A particle in a polyiamond of 34 triangles

·· ▼A ▲B ·· ▲C ·· ▲D ·· ·· ··
▼E ▲F ▼G ▲H ▼I ▲J ▼K ▲L ▼M ▲N
·· ▼O ▲P ▼Q ▲R ▼S ▲T ▼U ▲V ··
▼W ▲X ▼Y ▲Z ▼a ▲b ▼c ▲d ·· ··
·· ▼e ·· ▼f ▲g ▼h ·· ·· ·· ··

These equilateral triangles of side 1 are joined along their common edges. Bound the lowest eigenvalue λ₁ of the continuum −∇² with hard walls. Where is the particle?

Bounds are rounded outwards (lower ones down, upper ones up), and the tabulated levels μ are rounded down. Gaps come from the printed bounds.

The area is 17√3/2, so Faber–Krahn gives λ₁ ≥ 1.234. Along the three lattice directions, chord lengths ℓ are at most (5, 5, 4) in H; (5, 4, 4) in I, J, Q, R, a and b; (4, 4, 4) in P, S, T, Y, Z and c. Each chord costs at least π²/ℓ², |∇ψ|² is 2/3 of the three squared derivatives' sum, and no triangle, listed or not, has a smaller Σ1/ℓ² than the first, so λ₁ ≥ (2π²/3)(1/25 + 1/25 + 1/16) ≥ 0.9376.

Crouzeix–Raviart functions are linear on each triangle and match only at edge midpoints. Their lowest level μ obeys μu = 16u − 4s, where s sums u over the other edges of an edge's two triangles. By Collatz–Wielandt, the largest s/u for any positive u on the 39 inner edges bounds μ from below:

edge | u | s | s/u ≤
AB | 8 | 26 | 3.250
BG | 26 | 8 + 33 + 54 = 95 | 3.654
CI | 35 | 63 + 65 = 128 | 3.658
DK | 28 | 59 + 42 = 101 | 3.608
EF | 16 | 33 + 25 = 58 | 3.625
FG | 33 | 26 + 16 + 25 + 54 = 121 | 3.667
FO | 25 | 16 + 33 + 42 = 91 | 3.640
GH | 54 | 26 + 33 + 63 + 76 = 198 | 3.667
HI | 63 | 35 + 54 + 76 + 65 = 230 | 3.651
HQ | 76 | 54 + 63 + 72 + 89 = 278 | 3.658
IJ | 65 | 35 + 63 + 59 + 81 = 238 | 3.662
JK | 59 | 28 + 65 + 81 + 42 = 216 | 3.662
JS | 81 | 65 + 59 + 92 + 80 = 296 | 3.655
KL | 42 | 28 + 59 + 25 + 42 = 154 | 3.667
LM | 25 | 42 + 42 + 7 = 91 | 3.640
LU | 42 | 42 + 25 + 58 + 28 = 153 | 3.643
MN | 7 | 25 | 3.572
OP | 42 | 25 + 72 + 57 = 154 | 3.667
PQ | 72 | 76 + 42 + 57 + 89 = 264 | 3.667
PY | 57 | 42 + 72 + 39 + 55 = 208 | 3.650
QR | 89 | 76 + 72 + 92 + 86 = 326 | 3.663
RS | 92 | 81 + 89 + 86 + 80 = 336 | 3.653
Ra | 86 | 89 + 92 + 67 + 67 = 315 | 3.663
ST | 80 | 81 + 92 + 58 + 61 = 292 | 3.650
TU | 58 | 42 + 80 + 61 + 28 = 211 | 3.638
Tc | 61 | 80 + 58 + 54 + 32 = 224 | 3.673
UV | 28 | 42 + 58 = 100 | 3.572
WX | 15 | 39 + 15 = 54 | 3.600
XY | 39 | 57 + 15 + 15 + 55 = 142 | 3.642
Xe | 15 | 15 + 39 = 54 | 3.600
YZ | 55 | 57 + 39 + 67 + 38 = 201 | 3.655
Za | 67 | 86 + 55 + 38 + 67 = 246 | 3.672
Zf | 38 | 55 + 67 + 15 = 137 | 3.606
ab | 67 | 86 + 67 + 54 + 38 = 245 | 3.657
bc | 54 | 61 + 67 + 38 + 32 = 198 | 3.667
bh | 38 | 67 + 54 + 15 = 136 | 3.579
cd | 32 | 61 + 54 = 115 | 3.594
fg | 15 | 38 + 15 = 53 | 3.534
gh | 15 | 38 + 15 = 53 | 3.534

So μ ≥ 16 − 4×224/61 = 80/61, from Tc. Liu's bound 1/λ₁ ≤ 1/μ + (0.1893h)² allows for what such functions miss on triangles of side h. With h = 1 it gives λ₁ ≥ 1.252. From above, take a continuous piecewise linear ψ with these values on the lattice with h = 1/2, where dots lie on the wall:

     ·   ·   ·       ·       ·
       ·   1   ·   ·   ·   ·   ·
 ·   ·   ·   3   ·   4   ·   3   ·   ·   ·
   ·   2   6   9  11  11   9   6   2   0   ·
     ·   5  11  16  18  16  12   6   ·   ·   ·
       ·   8  15  20  20  16   9   3   ·
 ·   ·   ·  10  17  20  17  11   ·   ·   ·
   ·   1   4  10  15  15  10   4   ·
     ·   1   ·   7  10   7   ·   ·   ·
       ·   ·   ·   4   4   ·
         ·       ·   ·   ·

With Σψ² = 5229 and Σψψ′ = 13853 over neighbouring pairs, λ₁ ≤ 32(15687 − 13853)/(15687 + 13853) ≤ 1.987. On finer meshes, the same two methods give:

h | edges | μ | lower | upper | gap/upper | time
1/2 | 180 | 1.6148 | 1.591 | 1.981 | 20% | 10 ms
1/4 | 768 | 1.7089 | 1.702 | 1.853 | 8.1% | 20 ms
1/8 | 3168 | 1.7478 | 1.746 | 1.807 | 3.4% | 50 ms
1/16 | 12864 | 1.764 | 1.763 | 1.789 | 1.5% | 0.6 s (also bounding λ₂ to λ₅)

Given λ₂ ≥ 4.04 from the last mesh, Lehmann–Goerisch with 3825 quartic functions narrows this to 1.77592 ≤ λ₁ ≤ 1.77603.

From the largest down, the probabilities in the best trial state, and in brackets those of the Crouzeix–Raviart eigenvector at h = 1 (both uncertified), are R 14.1% (11.4%), S 11.4% (10.2%), Q 10.9% (9.2%), a 9.9% (7.8%), J 6.2% (6.8%), T 5.9% (6.3%), H 5.8% (6.2%), P 5.2% (4.9%), Z 4.7% (4.2%), b 4.7% (4.1%), I 3.5% (4.5%), Y 3.2% (3.7%) and the other 22 together 14.5% (20.7%).